Sums of squares for the gap of a 4-state chain with a matrix-product ground state

On an infinite chain with the states |0⟩, |1⟩, |2⟩, |3⟩, Ω has amplitudes ⋯A(s₁)A(s₂)⋯, where
A(0) = [[0,1], [1,0]]
A(1) = [[1,1], [0,1]]
A(2) = [[0,0], [1,1]]
A(3) = [[0,1], [1,1]]
In H = Σhᵢ, each h projects 2 adjacent sites on the kernel of their density matrix in Ω. Bound the bulk gap Δ.

All bounds are rounded outwards (lower ones down, upper ones up). The percentage width comes from the printed bounds, as does the percentage after “at least”, which is rounded down.

The entries of A(s₁)A(s₂) give the 2-site states that occur in Ω:
(1,1): |00⟩ + |02⟩ + |03⟩ + |10⟩ + |11⟩ + |12⟩ + |13⟩ + |30⟩ + |32⟩ + |33⟩
(1,2): |01⟩ + |02⟩ + |03⟩ + |10⟩ + 2|11⟩ + |12⟩ + 2|13⟩ + |31⟩ + |32⟩ + |33⟩
(2,1): |01⟩ + |10⟩ + |12⟩ + |13⟩ + |20⟩ + |21⟩ + |22⟩ + |23⟩ + |30⟩ + |31⟩ + |32⟩ + |33⟩
(2,2): |00⟩ + |01⟩ + |03⟩ + |11⟩ + |12⟩ + |13⟩ + |20⟩ + 2|21⟩ + |22⟩ + 2|23⟩ + |30⟩ + 2|31⟩ + |32⟩ + 2|33⟩
They span 4 of 16 dimensions. Products of length 1 span all 2×2 matrices and 2 sites have exactly 4 zero-energy states. So on any longer stretch those differ only by their end indices, and Ω is the infinite chain's only one. The range of h is the orthogonal complement, spanned by these vectors:
|12⟩ − |32⟩
|20⟩ − |22⟩
|21⟩ − |23⟩
|00⟩ + |01⟩ − |33⟩
|01⟩ + |02⟩ − |13⟩
|02⟩ − |12⟩ + |20⟩
|02⟩ + |21⟩ − |33⟩
|03⟩ + |20⟩ − |33⟩
|01⟩ − |12⟩ − |20⟩ + |30⟩
|01⟩ − |20⟩ + |21⟩ − |31⟩
|03⟩ − |11⟩ − |12⟩ + |13⟩
|10⟩ − |12⟩ − |20⟩ + |21⟩

The transfer map E(X) = ΣA(s)XA(s)ᵀ is [[1,1,1,3], [0,1,2,2], [0,2,1,2], [3,2,2,3]] on X₁₁,X₁₂,X₂₁,X₂₂. From (x + 1)(x − 7)(x² − 2) = 0 its top eigenvalue is λ = 7, with left eigenvector L = [[4,5], [5,8]] and right R = [[4,3], [3,6]]. The next in modulus is 1.414, so the correlation length is 0.625.

One site has density matrix [[86,125,101,140], [125,202,152,218], [101,152,128,173], [140,218,173,242]]/658. A single mode Σₓe^(ikx)(Oₓ − ⟨O⟩)Ω is orthogonal to Ω, so Δ is at most its energy f/S, where f and S are the Fourier sums over all x of ⟨O₀†HOₓ⟩ and of the connected Cₓ = ⟨O₀†Oₓ⟩. Cₓ and S come from unrounded values. The 9 best distinct bounds from the |s⟩⟨t|, with k the best multiple of π/2 or π/3 for each O:
O | ⟨O⟩ | C₀, C₁, C₂ | f | k | S | Δ ≤
|0⟩⟨2| | 101/658 | 0.171, −0.00619, 0.00144 | 0.227 + 0.00960 cos k | π | 0.187 | 1.17
|1⟩⟨0| | 125/658 | 0.0946, 0.00451, −0.000669 | 0.0926 + 0.00644 cos k | π/3 | 0.0995 | 0.964
|1⟩⟨1| | 101/329 | 0.213, −0.0165, 0.00358 | 0.2219 − 0.01509 cos k | π | 0.2547 | 0.931
|1⟩⟨2| | 76/329 | 0.141, 0.0172, −0.00144 | 0.1369 + 0.02162 cos k | 0 | 0.1735 | 0.914
|1⟩⟨3| | 109/329 | 0.258, −0.000125, 0.000278 | 0.2599 + 0.002806 cos k | π | 0.2591 | 0.993
|2⟩⟨0| | 101/658 | 0.107, −0.00619, 0.00144 | 0.1384 + 0.01276 cos k | π | 0.1229 | 1.03
|2⟩⟨1| | 76/329 | 0.254, 0.0172, −0.00144 | 0.330 + 0.0849 cos k | π | 0.215 | 1.14
|2⟩⟨2| | 64/329 | 0.157, −0.0101, 0.00186 | 600/2989 + 0.01326 cos k | π | 0.1815 | 1.04
|2⟩⟨3| | 173/658 | 0.299, 0.00143, 5/8836 | 0.385 + 0.0658 cos k | π | 0.297 | 1.08
Optimizing a plane wave of one tensor B that replaces the A's on 1, 2, 3, 4 sites (12, 48, 192, 768 parameters, 3 s) gives Δ ≤ 0.334, 0.329, 0.328, 0.328 at k = π.

Lower bounds. Let εₘ be the least nonzero level of m consecutive terms with open ends. Terms more than 1 apart commute, so their products are ≥ 0, and ‖h‖ ≤ 1. Squaring the block and adding its translates, as Knabe did, then gives Δ ≥ (mεₘ − 1)/(m − 1), which no length below makes positive. More flexibly, a semidefinite program makes Σᵢⱼhᵢhⱼ/(m − |i − j|) − γΣhᵢ/m + Y⊗1 − 1⊗Y ≥ 0 on the block, where Y acts on the excited states of m − 1 terms, within each class of strings that they connect. Over all translates Y cancels and only distant products are missing, so H² ≥ γH and Δ ≥ γ.
m | largest matrix | εₘ ≥ | unknowns in Y | γ | seconds
2 | 64 | 0.2048 | 78 | 0.0283 | 0.06
3 | 256 | 0.1577 | 1830 | 0.208 | 4

What mattered at m = 3. Each version of that inequality is limited by a worst block state (uncertified), whose products at distance 0, 1, … add up to about the best γ, in units of its energy. With Y = 0 it has 14, 51, 35% of its energy on successive terms, whereas Y forces equal shares.
version | products by distance | γ
Y = 0 | 1.000, −1.267, 0.017 | none
no products beyond distance 1 | 1.0000, −0.9483 | 0.0516
full | 1.000, −0.878, 0.086 | 0.208

So 0.208 ≤ Δ ≤ 0.328, a width of 37% of the upper bound. The level ε₃ ≤ 0.1578, with 16, 51, 33% of its energy on successive terms, lies at least 24% below Δ: the ends put it inside the bulk gap. A ring of 7 sites has gap 0.346 (uncertified), but these bounds are for the infinite chain.